Temple and Schur bounds for Cr₂Mn₂ as a butterfly

Sites 1, 2 are Cr³⁺ (s = 3/2); sites 3, 4 are Mn²⁺ (s = 5/2). H = Σ J Sᵢ·Sⱼ over 5 bonds (model values, cm⁻¹):
J = 4 on 1–3, 1–4, 2–4
J = 3 on 1–2, 2–3
Bound E(S), the lowest energy of total spin S, and find the ground state's spin.

Bounds are rounded outwards (lower ones down, upper ones up), and the squared elements w and the terms of Schur's sum are rounded up. Errors and differences come from the printed numbers.

With S(…) summing spins, H is H₀ = 4 S₁·S(3,4) + 3 S(1,3,4)·S₂ plus V = S₂·S₄. If S(3,4) and S(1,3,4) have spins a and b, H₀ has Kambe's levels ε = −2 a(a+1) + 0.5 b(b+1) + 1.5 S(S+1) − 13.125. Also S₂·S₄ ≥ −(3/2)×(5/2 + 1) = −5.25.

By Weyl, a sector's nth level is at least its nth ε − 5.25; ρ is this bound for n = 2. Its first Kambe state has ⟨H⟩ = η ≥ E, where each bond of V adds J × projection factors × the dot product of the groups it joins. V's squared elements w to other states follow from 6j symbols, and only nonzero ones are listed. Temple gives E ≥ η − Σw/(ρ − η) if η < ρ. The Schur complement gives E ≥ L if L < ρ and Σ w/(ε − 5.25 − L) ≤ η − L.

S = 2, 14 multiplets: (a, b) = (5, 7/2) at ε = −56.25, (4, 5/2) at −39.75, (4, 7/2) at −36.25, (3, 3/2) at −26.25, …
  η = −56.25 + 1×(2/3)×(−27/4) = −60.75, and ρ = −45.
  To (4, 5/2) at −39.75: w < 1.3096
  To (4, 7/2) at −36.25: w < 0.29465
  Temple: E ≥ −60.75 − 1.60425/15.75 ≥ −60.8519.
  Schur: L = −60.8479 works, as 1.3096/15.8479 + 0.29465/19.3479 ≤ 0.082636 + 0.01523 = 0.097866 ≤ 0.0979.

S = 3, 15 multiplets: (a, b) = (5, 7/2) at ε = −47.25, (5, 9/2) at −42.75, (4, 5/2) at −30.75, (4, 7/2) at −27.25, …
  η = −47.25 + 1×(2/3)×(−15/4) = −49.75, and ρ = −48.
  To (5, 9/2) at −42.75: w = 1/2 = 0.5
  To (4, 5/2) at −30.75: w < 2.456
  To (4, 7/2) at −27.25: w < 0.09094
  To (4, 9/2) at −22.75: w < 0.002315
  Temple: E ≥ −49.75 − 3.049255/1.75 ≥ −51.4925.
  Schur: L = −50.1602 works, as 0.5/2.1602 + 2.456/14.1602 + 0.09094/17.6602 + 0.002315/22.1602 ≤ 0.23147 + 0.17345 + 0.00515 + 0.00011 = 0.41018 ≤ 0.4102.

S = 1, 10 multiplets: (a, b) = (4, 5/2) at ε = −45.75, (3, 3/2) at −32.25, (3, 5/2) at −29.75, (2, 1/2) at −21.75, …
  η = −45.75 + 1×(5/7)×(−21/4) = −49.5, and ρ = −37.5.
  To (3, 3/2) at −32.25: w < 1.715
  To (3, 5/2) at −29.75: w < 0.9643
  Temple: E ≥ −49.5 − 2.6793/12 ≥ −49.7233.
  Schur: L = −49.7061 works, as 1.715/12.2061 + 0.9643/14.7061 ≤ 0.14051 + 0.06558 = 0.20609 ≤ 0.2061.

Diagonalization certifies −60.832273 ≤ E(2) ≤ −60.832272. Errors from that upper end, relative to η − E ≈ −60.75 + 60.832272 = 0.082272, with Schur and Ritz keeping the lowest Kambe states exactly:
  Weyl: ≥ −61.5 (812%)
  Temple: ≥ −60.8519 (24%)
  1 state: ≥ −60.8479 (19%), ≤ −60.75 (100%)
  2 states: ≥ −60.8334 (1.4%), ≤ −60.8198 (15%)
  3 states: ≥ −60.832370 (0.12%), ≤ −60.83170 (0.70%)
  5 states: ≥ −60.832274 (<0.01%), ≤ −60.832264 (<0.01%)
Second-order perturbation theory, −60.75 − 1.3096/16.5 − 0.29465/20 ≈ −60.8441, is too low by 14% of η − E.

For other spins Weyl gives E(0) ≥ −40.5 from (3, 3/2), E(4) ≥ −40.5 from (5, 7/2), E(5) ≥ −25.5 from (5, 7/2), and no less for the rest. So S = 2 is lowest, by between −50.1602 + 60.832272 = 10.672072 and −49.75 + 60.832273 = 11.082273 cm⁻¹.